Forces and potentials from energy bounds for ¹A₁, ³A₁ and ³B₂ in LiH₂³⁺ (isosceles triangle with apex angle 75°, R = 1.25 bohr)

Two electrons move in the continuum around fixed nuclei: H(1) and H(2) are each a distance R from Li, at an angle of 75°, where R = 1.25. In atomic units Ĥ = h₁ + h₂ + 1/r₁₂, with h = −∇²/2 − 1/r_H(1) − 3/r_Li − 1/r_H(2). Energies omit the nuclear repulsion, 2·3/1.25 + 1/1.522 ≈ 5.457. The point group is C2v, with H(1) at (0, 0.76, −0.60), Li at (0, 0, 0.40) and H(2) at (0, −0.76, −0.60). In each of the sectors ¹A₁ (totally symmetric), ³A₁ and ³B₂ (transforming like y), the levels are E₀ ≤ E₁ ≤ …, with each multiplet counted once. What does an enclosure of E₀ prove about the exact state?

Bounds are rounded outwards (lower ones and ρ down, upper ones up), and the factor 2λ + 2c − s is rounded up. Relative widths come from the printed numbers.

Certified lower bounds on the levels of h include −6.129 (1a₁), −3.066 (2a₁), −2.721 (1b₂), −2.067 (3a₁), −1.509 (2b₂), −1.439 (4a₁) and −1.242 (3b₂). Their sums bound the levels of Ĥ, as the repulsion is positive. Bazley's projection, 1/r₁₂ ≥ (Q r₁₂ Q)⁻¹ with Q spanned by the pairs of 45 orbitals, restores part of it:

sector | some low configurations without repulsion | Bazley's E₀ ≥ | Bazley's E₁ ≥
¹A₁ | (1a₁)² −12.258, 1a₁ 2a₁ −9.195, 1a₁ 3a₁ −8.196 | −10.658 | −8.282
³A₁ | 1a₁ 2a₁ −9.195, 1a₁ 3a₁ −8.196, 1a₁ 4a₁ −7.568 | −8.449 | −7.564
³B₂ | 1a₁ 1b₂ −8.850, 1a₁ 2b₂ −7.638, 1a₁ 3b₂ −7.371 | −8.107 | −7.100

A normalized ψ of K correlated Gaussians has λ = ⟨Ĥ⟩ and r = (Ĥ − λ)ψ. Even with half its kinetic energy, h is certified to stay above −11.1. So with T the electrons' kinetic energy and any s > 0, Ĥ + c ≥ (T + s)/2 for c = 22.2 + s/2. Given ρ ≤ E₁ and μ ≥ ⟨r|(Ĥ + c)⁻¹|r⟩, the weighted Temple inequality bounds λ − E₀ by ε = μ(ρ + c)/(ρ − λ). Where Bazley's bound on E₀ is closer, ε is the distance to that. The part χ of ψ orthogonal to the exact state lies above ρ and has ⟨χ|Ĥ − E₀|χ⟩ ≤ ε, so ‖χ‖² ≤ b = ε/(ρ − λ) and ⟨χ|T|χ⟩ ≤ τ = 2ε + (2λ + 2c − s)b. By hydrogen's inequality ⟨χ|1/r|χ⟩ ≤ ‖χ‖‖∇χ‖, its 1/r₁₂ is at most √(bτ), and its Σ1/r over both electrons twice that. For an operator A ≥ 0, √⟨A⟩ obeys the triangle inequality, so the exact mean lies between the two values (√⟨ψ|A|ψ⟩ ± √⟨χ|A|χ⟩)², once the larger is divided by 1 − b. Each step is rounded outwards, with μ covering the rounding of λ, and each ± has one more unit in its last digit for the rounding of the root before it.

¹A₁ has ρ = −8.282, s = 5 and c = 24.7. Some smaller bases give:

K | λ | μ | ε | b | τ | √(T in ψ) ± √τ | exact T
16 | −10.5534 | 0.00695 | 0.0503 | 0.0222 | 0.618 | 2.685 ± 0.788 | [3.5, 12.4]
32 | −10.55609 | 0.000675 | 0.00488 | 0.00215 | 0.0599 | 2.685 ± 0.246 | [5.9, 8.7]
64 | −10.556333 | 5.31×10⁻⁵ | 0.000384 | 0.000169 | 0.00471 | 2.6848 ± 0.0688 | [6.84, 7.59]

At K = 128 (13 s), λ = −10.5563513 and μ = 4.07×10⁻⁶. Rounding up, ε = 0.0000294, b = 0.0000294/2.2743513 = 1.30×10⁻⁵, τ = 2·0.0000294 + 23.29·1.30×10⁻⁵ = 0.000362 and √(bτ) = 6.87×10⁻⁵.

A | mean in ψ | its root ± √(bound in χ) | exact mean | relative width
T | 7.20817 | 2.6848 ± 0.0192 | [7.10, 7.32] | 3.1%
1/r₁₂ | 1.547445 | 1.24396 ± 0.00830 | [1.526, 1.569] | 2.8%
Σ1/r_H(1) | 1.69774 | 1.3030 ± 0.0119 | [1.666, 1.729] | 3.7%
Σ1/r_Li | 5.30550 | 2.3034 ± 0.0119 | [5.25, 5.37] | 2.3%

³A₁ has ρ = −7.564, s = 5 and c = 24.7. Some smaller bases give:

K | λ | μ | ε | b | τ | √(T in ψ) ± √τ | exact T
32 | −8.4385 | 0.00168 | 0.0105 | 0.0121 | 0.355 | 2.510 ± 0.597 | [3.6, 9.8]
64 | −8.43919 | 0.000214 | 0.00420 | 0.00480 | 0.141 | 2.510 ± 0.377 | [4.5, 8.4]
128 | −8.439273 | 2.33×10⁻⁵ | 0.000457 | 0.000523 | 0.0154 | 2.510 ± 0.126 | [5.6, 7.0]

At K = 256 (49 s), λ = −8.4392813 and μ = 3.74×10⁻⁶. Rounding up, ε = 0.0000733, b = 0.0000733/0.8752813 = 8.38×10⁻⁵, τ = 2·0.0000733 + 27.53·8.38×10⁻⁵ = 0.00246 and √(bτ) = 0.000455.

A | mean in ψ | its root ± √(bound in χ) | exact mean | relative width
T | 6.29825 | 2.5096 ± 0.0497 | [6.05, 6.56] | 8.1%
1/r₁₂ | 0.72162 | 0.8495 ± 0.0215 | [0.685, 0.759] | 10%
Σ1/r_H(1) | 1.90351 | 1.3797 ± 0.0303 | [1.82, 1.99] | 8.9%
Σ1/r_Li | 3.88404 | 1.9708 ± 0.0303 | [3.76, 4.01] | 6.4%

³B₂ has ρ = −7.1, s = 5 and c = 24.7. Some smaller bases give:

K | λ | μ | ε | b | τ | √(T in ψ) ± √τ | exact T
32 | −8.0980 | 0.00144 | 0.0090 | 0.00902 | 0.273 | 2.431 ± 0.524 | [3.6, 8.9]
64 | −8.09861 | 0.000168 | 0.00297 | 0.00298 | 0.0901 | 2.431 ± 0.302 | [4.5, 7.5]
128 | −8.098677 | 1.89×10⁻⁵ | 0.000334 | 0.000335 | 0.0102 | 2.431 ± 0.102 | [5.42, 6.42]

At K = 256 (69 s), λ = −8.0986831 and μ = 3.25×10⁻⁶. Rounding up, ε = 0.0000573, b = 0.0000573/0.9986831 = 5.74×10⁻⁵, τ = 2·0.0000573 + 28.21·5.74×10⁻⁵ = 0.00174 and √(bτ) = 0.000317.

A | mean in ψ | its root ± √(bound in χ) | exact mean | relative width
T | 5.90776 | 2.4306 ± 0.0419 | [5.70, 6.12] | 7.1%
1/r₁₂ | 0.71285 | 0.8443 ± 0.0180 | [0.682, 0.744] | 8.7%
Σ1/r_H(1) | 1.78881 | 1.3375 ± 0.0253 | [1.72, 1.86] | 7.8%
Σ1/r_Li | 3.71389 | 1.9271 ± 0.0253 | [3.61, 3.82] | 5.7%

The total energy E is E₀ ∈ [λ − ε, λ] plus the centres' own [5.4570, 5.4571]. The virial theorem gives the force on a uniform stretch, −R dE/dR = E + ⟨T⟩:

state | E | E + ⟨T⟩ | dE/dR | the frame tends to
¹A₁ | [−5.0994, −5.0992] | [2.0006, 2.2208] | [−1.78, −1.60] | expand
³A₁ | [−2.9824, −2.9821] | [3.0676, 3.5779] | [−2.87, −2.45] | expand
³B₂ | [−2.6418, −2.6415] | [3.0582, 3.4785] | [−2.79, −2.44] | expand

The exact means are ordered (with chains of overlapping ones in braces) as follows.
T: {³B₂, ³A₁} < ¹A₁
1/r₁₂: {³B₂, ³A₁} < ¹A₁
Σ1/r_H(1): {¹A₁, ³B₂, ³A₁}, where ¹A₁ lies below ³A₁
Σ1/r_Li: {³B₂, ³A₁} < ¹A₁